Ground-state bootstrap of three coupled Kerr oscillators with two-photon driving

Bosonic modes a, b and c have, with no cut-off on the number of quanta,
  H = a†²a² + a†a − 0.25(a†² + a²) + b†²b² + b†b − 0.25(b†² + b²) + c†²c² + c†c − 0.25(c†² + c²) − (a†b + b†a) − (a†c + c†a).
Bound its lowest eigenvalue E₀ on both sides.

Bounds, including derived ones, are rounded outwards (lower ones down, upper ones up). Widths and growth factors come from the printed numbers.

Means are taken in a ground state, averaged over (a, b, c) → (−a, −b, −c), (b, c) → (c, b) and complex conjugation, so they are real. The equations of motion are
  [a, H] = 2a†a² − 0.5a† + a − b − c
  [b, H] = 2b†b² − a − 0.5b† + b
  [c, H] = 2c†c² − a − 0.5c† + c
Stationarity, ⟨[O, H]⟩ = 0, gives
  O = a²: 4⟨a†a³⟩ + 4⟨a²⟩ − ⟨a†a⟩ − 2⟨ab⟩ − 2⟨ac⟩ − 0.5 = 0
  O = a†b: −2⟨a†b†a²⟩ + 2⟨b†²ab⟩ − ⟨a†a⟩ + ⟨b†b⟩ + ⟨c†b⟩ = 0
  O = ab: 2⟨a†a²b⟩ + 2⟨b†ab²⟩ − ⟨a²⟩ + 2⟨ab⟩ − ⟨b†a⟩ − ⟨b²⟩ − ⟨bc⟩ = 0
  O = b²: 4⟨b†b³⟩ − 2⟨ab⟩ + 4⟨b²⟩ − ⟨b†b⟩ − 0.5 = 0
  O = c²: 4⟨c†c³⟩ − 2⟨ac⟩ + 4⟨c²⟩ − ⟨c†c⟩ − 0.5 = 0
No operator lowers the ground energy, so ⟨O†[H, O]⟩ ≥ 0:
  O = a: −2⟨a†²a²⟩ + 0.5⟨a²⟩ − ⟨a†a⟩ + ⟨b†a⟩ + ⟨c†a⟩ ≥ 0
  O = a†: 2⟨a†²a²⟩ − 0.5⟨a²⟩ + 5⟨a†a⟩ − ⟨b†a⟩ − ⟨c†a⟩ + 1 ≥ 0
  O = b: −2⟨b†²b²⟩ + ⟨b†a⟩ + 0.5⟨b²⟩ − ⟨b†b⟩ ≥ 0
  O = b†: 2⟨b†²b²⟩ − ⟨b†a⟩ − 0.5⟨b²⟩ + 5⟨b†b⟩ + 1 ≥ 0
  O = a†a: ⟨a²⟩ + ⟨b†a⟩ + ⟨c†a⟩ ≥ 0
  O = a†b: 2⟨a†²b†a²b⟩ − 2⟨a†b†²ab²⟩ + ⟨a†b†a²⟩ − 0.5⟨b†a²b⟩ + 0.5⟨a†ab²⟩ + 4⟨a†b†ab⟩ − ⟨b†²ab⟩ − ⟨b†c†ab⟩ − 2⟨b†²b²⟩ + ⟨b†a⟩ + 0.5⟨b²⟩ ≥ 0

By themselves, squares O†O with O above degree 2 add nothing, since their leading terms can't cancel. They count in the rows that impose both ⟨O†O⟩ ≥ 0 and ⟨O†[H, O]⟩ ≥ 0. The table has the least and greatest ⟨H⟩ that the constraints allow, for all O up to a degree, from exactly checked semidefinite duals. The width between them is relative to 0.119, the best upper bound's gain over the best coherent state, whose energy is about −0.583.

constraints | free moments | lower | upper | width | seconds
squares only | 46 | −0.7581 | none | — | 0.1
both, degree 2 | 81 | −0.7468 | −0.2076 | 4.5 | 0.2
both, degree 3 | 272 | −0.70256 | −0.6444 | 0.49 | 12

A trial state with 18 oscillator states a mode gives E₀ ≤ −0.70184. With constraints left out at degree 3, each bound's distance from the opposite end of the best interval, [−0.70256, −0.70184], grows by the factor in brackets:

restriction | lower | upper
O above degree 2 only annihilates | −0.7177 (×22) | −0.4612 (×4.1)
O above degree 2 has at most one creation operator | −0.7120 (×14) | −0.5800 (×2.1)
no O above degree 2 mixes modes | −0.7351 (×46) | −0.3053 (×6.8)
⟨O†[H, O]⟩ ≥ 0 only to degree 2, stationarity kept | −0.7064 (×6.3) | −0.5958 (×1.8)
⟨O†O⟩ only to degree 2 | −0.7301 (×39) | −0.5140 (×3.2)

With ⟨H⟩ at most the trial state's energy, the constraints bound other means, beside uncertified values.

mean of | certified at degree 3 | an optimum with squares only
a†a | [0.661, 0.672] | 0.76
b†b | [0.3936, 0.4019] | 0.48
a†²a² | [0.2178, 0.2239] | 0.25
a†² + a² | [0.913, 0.925] | 0.92
a†b + b†a | [1.013, 1.031] | 1.20
a†b† + ab | [0.840, 0.853] | 0.86
a†b†ab | [0.1839, 0.1904] | 0.26

The best coherent state, rounded to a = 0.7, b = 0.6 and c = 0.6, gives E₀ ≤ −0.575. The ratio ⟨a†²a²⟩/⟨a†a⟩² is in [0.482, 0.513], so the number distribution is narrower than Poisson's. The covariance of a†a and b†b is negative, in [−0.087, −0.069].